A moment bootstrap for the attractive Hubbard model on a two-dimensional net with four-rings, hexagons and three sites per cell at n = 1

Spin-½ electrons move on an infinite two-dimensional lattice with sites A, B and C in each cell. Each cell's bonds, with the far end's cell offset in brackets, are of two types:
  α: A–C, B–C, A–C(0,1), C–B(0,1)
  β: A–B(1,1)
Coordination numbers are 3 for A and B, and 4 for C.

  H = −Σ_bonds t T_ij + Σ_sites (U/2) q_i²,

with T_ij = Σ_σ (c†_iσ c_jσ + h.c.) and q_i = n_i − 1. Here t = 1 and U = −8. There is n = 1 electron per site, and e is the ground-state energy per site. Which families of operators raise the lower bound on e most?

Bounds on e are rounded outwards (lower ones down, upper ones up). Gaps and percentages come from the rounded bounds.

For any operators O_a, the matrix ⟨O_a† O_b⟩ is positive semidefinite. The expectation values (moments) of a ground state averaged over the symmetries of H, particle–hole included, obey this. So the least energy of all symmetric moments that do, and that have the given density, is a lower bound, which a sum of squares certifies. Sites are named by position, so B10 is site B of cell (1,0). The equations of motion
  [c↑(A00), H] = −8(n↓(A00) − ½) c↑(A00) − [c↑(C00) + c↑(C01) + c↑(B11)],
  [c↑(C01), H] = −[c↑(A00) + c↑(A01) + c↑(B01) + c↑(B02)] − 8(n↓(C01) − ½) c↑(C01)
suggest which O to try.

Positive density matrices on single bonds, kept throughout, give e ≥ −5.8874. At that optimum the amplitudes g = ⟨c†_i↑ c_j↑⟩ around site C have Σg² = 4 × 0.4288² ≈ 0.735, above Pauli's limit ⟨n↑⟩(1 − ⟨n↑⟩) = 0.500 × 0.500 ≈ 0.250. Operators are taken from windows: those of radius 0 to 2, counted in bonds, around the sites A00 C00 B01 C01 hold 4, 10 and 20 sites. Taking as O every c_i and c†_i in the largest window gives −5.3137. That optimum has Σg² = 4 × 0.231² ≈ 0.213. The site is empty, spin up, spin down or doubly occupied with probabilities 0.472, 0.028, 0.028 and 0.472, for which Cauchy–Schwarz allows 0.028(√0.472 + √0.472)² ≈ 0.053, so no state has these moments. Adding b_iσ = (2n_i,−σ − 1)c_iσ gives −4.6474. With windows of radius 0, 1 and 2 this bound is −5.1000, −4.6778 and −4.6474.

Upper bounds come from trial states. Uncorrelated sites, filled at random so as to minimize just the on-site terms, have energy −4. A BCS state (on-site pair amplitudes up to 0.46) gives e ≤ −4.3972. Separate strips holding 9/10 of the bonds, in matrix-product states of bond dimension 120, give e ≤ −4.4184. A gap is the distance from a lower bound to −4.4184, relative to the energy −4 + 4.4184 = 0.4184 gained over the uncorrelated sites.

Each round now tries every remaining family and keeps the best. One-site operators fill the window of radius 2, and the others that of radius 1, which has 10 bonds. Here a pair i, j is a bond; a triple i, j, k is any three connected sites; l is two bonds from i; S is the spin. Adjoints and all spin components are included. The 4-site ρ is the density matrix of the sites A00 C00 C01 B11. A ground state also has ⟨[H, O]⟩ = 0, which is tried for number-conserving O of low degree whose equation needs no new moments. Trials above a size limit were skipped. Each entry is the rise of the rounded lower bound, in percent of the distance 0.2290 from −4.6474 to the upper bound, and 0 stands for anything under 0.05.
family | new moments at first | round 1 | round 2 | round 3 | round 4 | round 5 | round 6
{n_i, n_i², S_i, c†_i c_j} | 173 | 0 | 0 | 0 | 0 | 0 | 0
{c_i c_i, c_i c_j} | 58 | 0 | 0 | 0 | 0 | 0.6 | 0
q_i c_j | 90 | 10.3 | 4.7 | 1.3 | 2.1 | 9.2 | kept
S_i c_j | 104 | 19.3 | kept | kept | kept | kept | kept
c†_i c_j c_j | 89 | 6.4 | 1.4 | 0.8 | 3.6 | kept | kept
S_i b_j | 104 | 13.7 | 11.1 | kept | kept | kept | kept
c†_i c_j c_k | 784 | 2.0 | 7.5 | 2.0 | not tried | not tried | not tried
q_i q_j c_k | 499 | 0 | 0 | 0 | 0.4 | 1.3 | 0.4
c_i c_l | 76 | 0 | 0 | 0 | 0 | 0 | 0
4-site ρ | 256 | 13.4 | 7.2 | 2.4 | kept | kept | kept
⟨[H, O]⟩ = 0 | 0 | 0 | 0 | 0.1 | 0.4 | 0.9 | 1.0
Once c†_i c_j c_j is in, the gain from q_i c_j grows from 2.1% to 9.2%. Once S_i c_j is in, the gain from c†_i c_j c_k grows from 2.0% to 7.5%.

In the ladder each row adds to those above it. The last columns are some uncertified means at one optimum. Sums and limits use their unrounded values.
added | moments | largest matrix | seconds for this solve alone | lower bound | gap | q_i² on A and B | q_i² on C | T_ij on α | T_ij on β | S_i·S_j on α | Σg² | its Cauchy–Schwarz limit
bonds only | 14 | 4 | <0.1 | −5.8874 | 351% | 0.757 | 0.757 | 1.715 | 1.715 | −0.182 | 0.735 | 0.184
c_i | 26 | 20 | <0.1 | −5.3137 | 214% | 0.943 | 0.943 | 0.924 | 0.924 | −0.042 | 0.213 | 0.053
b_i | 61 | 40 | <0.1 | −4.6474 | 55% | 0.901 | 0.878 | 0.625 | 0.722 | −0.042 | 0.098 | 0.107
S_i c_j | 165 | 60 | 0.1 | −4.6032 | 44% | 0.895 | 0.864 | 0.619 | 0.720 | −0.019 | 0.096 | 0.118
S_i b_j | 317 | 80 | 0.2 | −4.5778 | 38% | 0.890 | 0.861 | 0.610 | 0.727 | −0.022 | 0.093 | 0.119
4-site ρ | 556 | 80 | 0.6 | −4.5722 | 37% | 0.891 | 0.862 | 0.611 | 0.699 | −0.023 | 0.093 | 0.119
c†_i c_j c_j | 695 | 100 | 0.7 | −4.5640 | 35% | 0.891 | 0.865 | 0.604 | 0.691 | −0.023 | 0.091 | 0.117
q_i c_j | 856 | 120 | 1 | −4.5429 | 30% | 0.894 | 0.868 | 0.581 | 0.676 | −0.023 | 0.084 | 0.114
⟨[H, O]⟩ = 0 | 856 | 120 | 0.8 | −4.5406 | 29% | 0.890 | 0.867 | 0.585 | 0.692 | −0.023 | 0.086 | 0.116
A spin with four neighbours has Σ_j S_i·S_j ≥ −1.5. In the row 'c_i', site C holds a spin with probability 0.056, which allows −0.084, yet the sum is −0.170. The later rows respect this to 0.01 at that site.

From the bound −4.5406 after round 6, leaving out c_i costs 0.0832; b_i costs 0.0636; c†_i c_j c_j costs 0.0261; q_i c_j costs 0.0214; S_i c_j costs 0.0101; 4-site ρ costs 0.0080; ⟨[H, O]⟩ = 0 costs 0.0023; S_i b_j costs 0.0015.

The gap 0.1222 of the best bound splits among the terms of H by the difference of their uncertified means:
term | coefficient per site | mean in the bound | in the best trial state | part of the gap
q_i² on A and B | −8/3 | 0.8905 | 0.9222 | −0.0845
q_i² on C | −4/3 | 0.8665 | 0.8893 | −0.0304
T_ij on α bonds | −4/3 | 0.5851 | 0.4992 | 0.1145
T_ij on β bonds | −1/3 | 0.6916 | 0.3238 | 0.1226

Result: −4.5406 ≤ e ≤ −4.4184, a gap of 29%. The best mean-field energy found, −4.3972, is too high by 0.0212 to 0.1434.